Six quantum particles joined as a network of 10 bonds: bounds from springs

Six distinguishable particles of mass 1, except that number 6 has mass 10, move in the two-dimensional continuum at zero total momentum. They are bonded along 12, 15, 16, 23, 26, 34, 36, 45, 46, 56, and H = Σpᵢ²/2mᵢ + Σ_bonds v(r), with ħ = 1. Bound the ground-state energy E for v = ln r and v = r⁶.

Bounds are rounded outwards (lower ones down, upper ones up), and the constants in their formulas in the safe direction. Percentages come from the printed numbers.

If the kinetic energy is at least Σap², with each p conjugate to its bond, then E is at least the sum of the lowest levels e(a) of ap² + v. The naive split divides each particle's 1/2m equally among its bonds. Any springs kr²/2 on the bonds give a split that wastes nothing: if their ground state has ⟨r²⟩ = D on a bond, then a = kD²/2 and p = Σₗ⟨rₗ·r⟩pₗ/⟨r²⟩ (optimized Hall–Post). In the tables D, a and e are rounded down in turn, and sums count each bond of a row. For k = 1 the normal modes' z = ω² solve (2z − 3)(z² − 7z + 11)² = 0, and are 1.50, 2.38, 2.38, 4.62, 4.62, so Σω = ΣD ≈ 8.609.
bonds | naive a | D | a
12, 15, 23, 34, 45 | 1/6 + 1/6 = 1/3 | 1.03161 | 0.53210
16, 26, 36, 46, 56 | 1/6 + 1/100 = 53/300 | 0.69025 | 0.23822

For v = ln r, scaling gives e(a) ≥ 0.526508 + (ln a)/2. The best springs obey k ∝ 1/D, solved by iteration (0.05 s) and rounded.
bond | naive e | e at k = 1 | tuned k | D | a | e
12 (×5) | −0.0228 | 0.2110 | 0.63 | 1.20333 | 0.45612 | 0.1340
16 (×5) | −0.3403 | −0.1908 | 1 | 0.75829 | 0.28750 | −0.0968
Summing over bonds gives E ≥ −1.8155 (naive), 0.1010 (k = 1) and 0.1860 (tuned k). Parabolas α + 1.74 kr²/2 that touch v lie above it, so envelope theory gives Σα + Σω ≤ −6.6143 + 7.5820 × √1.74, and E ≤ 3.3871. A Gaussian with variances sD has ⟨H⟩ ≤ 1.8955/s + 5 ln s + 0.35069, so E ≤ 0.5010 at s = 0.379. Write it as exp(−ρ²/4s). Any function of this hyperradius ρ sees at most −0.75820∇² + 10 ln ρ − 10.645 in 10 dimensions, the operator that reproduces those terms, so E ≤ 0.4209. A sum of 50 Gaussians reaches 0.3142 (13 s).
Thus 0.1860 ≤ E ≤ 0.3142. Relative to ⟨T⟩ = 5, the three splits fall short by 43%, 4.3% and 2.6%, and the envelope misses by 61%. Tuning the springs closes 40% of the gap left at k = 1.

For v = r⁶, scaling gives e(a) ≥ 2.60938 a^(3/4). The best springs obey k ∝ D², solved by iteration (0.05 s) and rounded.
bond | naive e | e at k = 1 | tuned k | D | a | e
12 (×5) | 1.144 | 1.6256 | 1 | 1.10845 | 0.61433 | 1.8106
16 (×5) | 0.711 | 0.8897 | 0.54 | 0.81802 | 0.18067 | 0.7231
Summing over bonds gives E ≥ 9.275 (naive), 12.5765 (k = 1) and 12.6685 (tuned k). Parabolas α + 2.72 kr²/2 that touch v lie below it, so envelope theory gives Σα + Σω ≥ −4.264 + 7.750 × √2.72, and E ≥ 8.517. A Gaussian with variances sD has ⟨H⟩ ≤ 1.9378/s + 458.24 s³, so E ≤ 13.335 at s = 0.194. Functions of its hyperradius see at most −0.77512∇² + 0.27277 ρ⁶ in 10 dimensions, so E ≤ 13.076. A sum of 50 Gaussians reaches 12.882 (2.1 s).
Thus 12.6685 ≤ E ≤ 12.882. Relative to the best upper bound, the three splits fall short by 28%, 2.4% and 1.7%, and the envelope misses by 34%. Tuning the springs closes 30% of the gap left at k = 1.